⁷⁰Se in the p3/2–f5/2–p1/2 shell model with pairing and quadrupole forces, spin 4

⁷⁰Se is modelled as six protons and eight neutrons outside an inert ⁵⁶Ni core, in the finite basis of the orbits 1p3/2, 0f5/2 and 1p1/2 at ε = 0, 0.8 and 1.1 MeV. They interact only through isovector pairing of time-reversed states, with G = 0.2 MeV (so that a J = 0 pair in one orbit gains (j + ½)G), and the force −0.1 MeV·(r₁r₂/b²)² P₂(cos θ₁₂) between distinct nucleons, for oscillator orbitals of length b. Bound E, the lowest of the 8,451 levels with spin I = 4.

Bounds are rounded outwards (lower ones down, upper ones up). Gaps come from the printed numbers, and each set of other percentages is rounded to sum to 100%, counting any unlisted rest.

Diagonal elements of the interaction V, in MeV:
p3/2–p3/2, J = 0…3: −0.81, −0.08, 0.24, −0.08
p3/2–f5/2, J = 1…4: −0.35, 0.10, 0.20, −0.15 (T = 0) and −0.30, −0.01, 0.31, −0.08 (T = 1)
p3/2–p1/2, J = 1, 2: −0.41, −0.08 (T = 0) and 0.41, 0.08 (T = 1)
f5/2–f5/2, J = 0…5: −1.06, −0.30, −0.05, 0.19, 0.23, −0.17
f5/2–p1/2, J = 2, 3: 0.06, −0.28 (T = 0) and −0.06, 0.28 (T = 1)
p1/2–p1/2, J = 0, 1: −0.20, 0
Between J = 0 pairs in p3/2, f5/2, p1/2, V ≈ [−0.81, −0.59, −0.86; −0.59, −1.06, −0.83; −0.86, −0.83, −0.20].

Average over all determinants of protons (p3/2)⁴ (f5/2)², neutrons (p3/2)⁴ (f5/2)⁴. Pair counts times means of the unrounded V, isospin 0 then 1, are 10·(−0.081) + 18·0.068 for p3/2–p3/2, 12·(−0.020) + 36·0.020 for p3/2–f5/2 and (14/3)·(−0.066) + (31/3)·0.053 for f5/2–f5/2. With Σε = 4.8, this centroid, taken without regard to spin, is 5.93.

H is the sum over 91 pairs of V + (ε₁ + ε₂)/13, whose lowest eigenvalues, with their (J, T), are at least −2.138 (0, 1), −0.946 (1, 0), −0.773 (1, 0), −0.671 (2, 0) and −0.638 (2, 1). So E ≥ 91·(−2.138) ≥ −194.56. By Yang's bound one pair state holds at most 14·12/(2·24) = 7/2 pairs, so filling the multiplets gives E ≥ (21/2)·(−2.138) + (21/2)·(−0.946) + (21/2)·(−0.773) + (35/2)·(−0.671) + 42·(−0.638) ≥ −79.04.

Minimizing ⟨H⟩ over two-body density matrices that obey necessary conditions gives a lower bound. Coupled to good angular momentum, the matrix has 63 entries, with ⟨I²⟩ = 20 (which fixes the spin only on average) and ⟨T²⟩ ≥ 2. D, Q and G require ⟨O†O⟩ ≥ 0 for O = aa, a†a† and a†a, and T1 and T2 require ⟨O†O + OO†⟩ ≥ 0 for a†a†a† and a†a†a, in blocks labelled by the rank and isospin of O. Where a row's optimum clearly violates a block not yet imposed, one is named. The last row gives up isospin averaging, to fix exactly Z = 6 valence protons.
conditions | blocks, largest size | E ≥ | gap | violated eigenvalue | time
D | 10, 5 | −121.81 | 2231% | G(1, 0): −13 | 30 ms
DQ | 20, 5 | −55.48 | 1021% | G(1, 0): −4.2 | 40 ms
DG | 22, 8 | −10.76 | 205% | Q(3, 0): −0.15 | 60 ms
DQG | 32, 8 | −7.77 | 150% | T2(1/2, 1/2): −0.26 | 70 ms
+T1 | 45, 22 | −4.51 | 91% | T2(1/2, 1/2): −0.12 | 0.1 s
+T2 | 60, 66 | −2.49 | 54% | – | 0.8 s
+sharp Z | 64, 130 | −1.57 | 37% | – | 11 s
From above, diagonalization (27,789 states, 5 s) gives 0.45. So −1.57 ≤ E ≤ 0.45 MeV, with the lower bound from the +sharp Z row, whose own certificate isn't printed. Gaps to that upper bound are shares of 5.48 MeV, the trial state's gain below the centroid.

In the trial state, the DQG certificate's squares make up its gap of 8.22 MeV (G 59%, Q 41%). Of its 12 G blocks, these matter most. Listed, from unrounded values, are the lowest eigenvalue at the DQ optimum, the MeV lost if the block is dropped, its squares' value in the trial state, and the main transitions in its leading square (where that is well determined).
block | eigenvalue | loss | value | transitions
(1, 0) | −4.23 | 2.8 | 0.63 | 66% f5/2→p3/2, 26% p3/2→p3/2, 5% p3/2→f5/2
(1, 1) | −1.60 | 1.4 | 1.13 | 30% f5/2→p3/2, 28% f5/2→f5/2, 23% p1/2→p1/2
(2, 0) | −3.39 | 0.71 | 0.70 | 35% p1/2→f5/2, 26% f5/2→p1/2, 20% p1/2→p3/2
(3, 0) | −2.69 | 0.35 | 0.62 | 53% p1/2→f5/2, 38% f5/2→p1/2, 4% f5/2→f5/2
(2, 1) | −0.82 | 0.19 | 0.67 | 40% p1/2→p3/2, 26% f5/2→p1/2, 22% f5/2→p3/2
(0, 0) | 3.34 | 0.16 | 0.15 | –
(3, 1) | −0.65 | 0.099 | 0.43 | 51% p1/2→f5/2, 27% f5/2→p1/2, 17% f5/2→f5/2
(4, 0) | −1.46 | 0.071 | 0.23 | 60% f5/2→p3/2, 40% p3/2→f5/2

The orbits' occupations (uncertified), and the number of pairs in the fullest J = 0 isotriplet:
optimum | p3/2 | f5/2 | p1/2 | pairs
DQ | 5.02 | 7.21 | 1.77 | 28.94
DQG | 5.01 | 7.07 | 1.92 | 4.34
+T1 | 5.59 | 7.26 | 1.15 | 4.22
+T2 | 6.02 | 7.14 | 0.84 | 3.13
diagonalization | 5.99 | 6.80 | 1.21 | 2.54

With ⟨H⟩ ≤ 0.46 (just above the upper bound) added, the last rung proves that the lowest state has, on average, 3.79 to 7.60 nucleons in p3/2, 4.78 to 9.02 in f5/2 and 0.13 to 3.14 in p1/2. So p3/2 holds at least 0.40 fewer than the 8 of simple filling.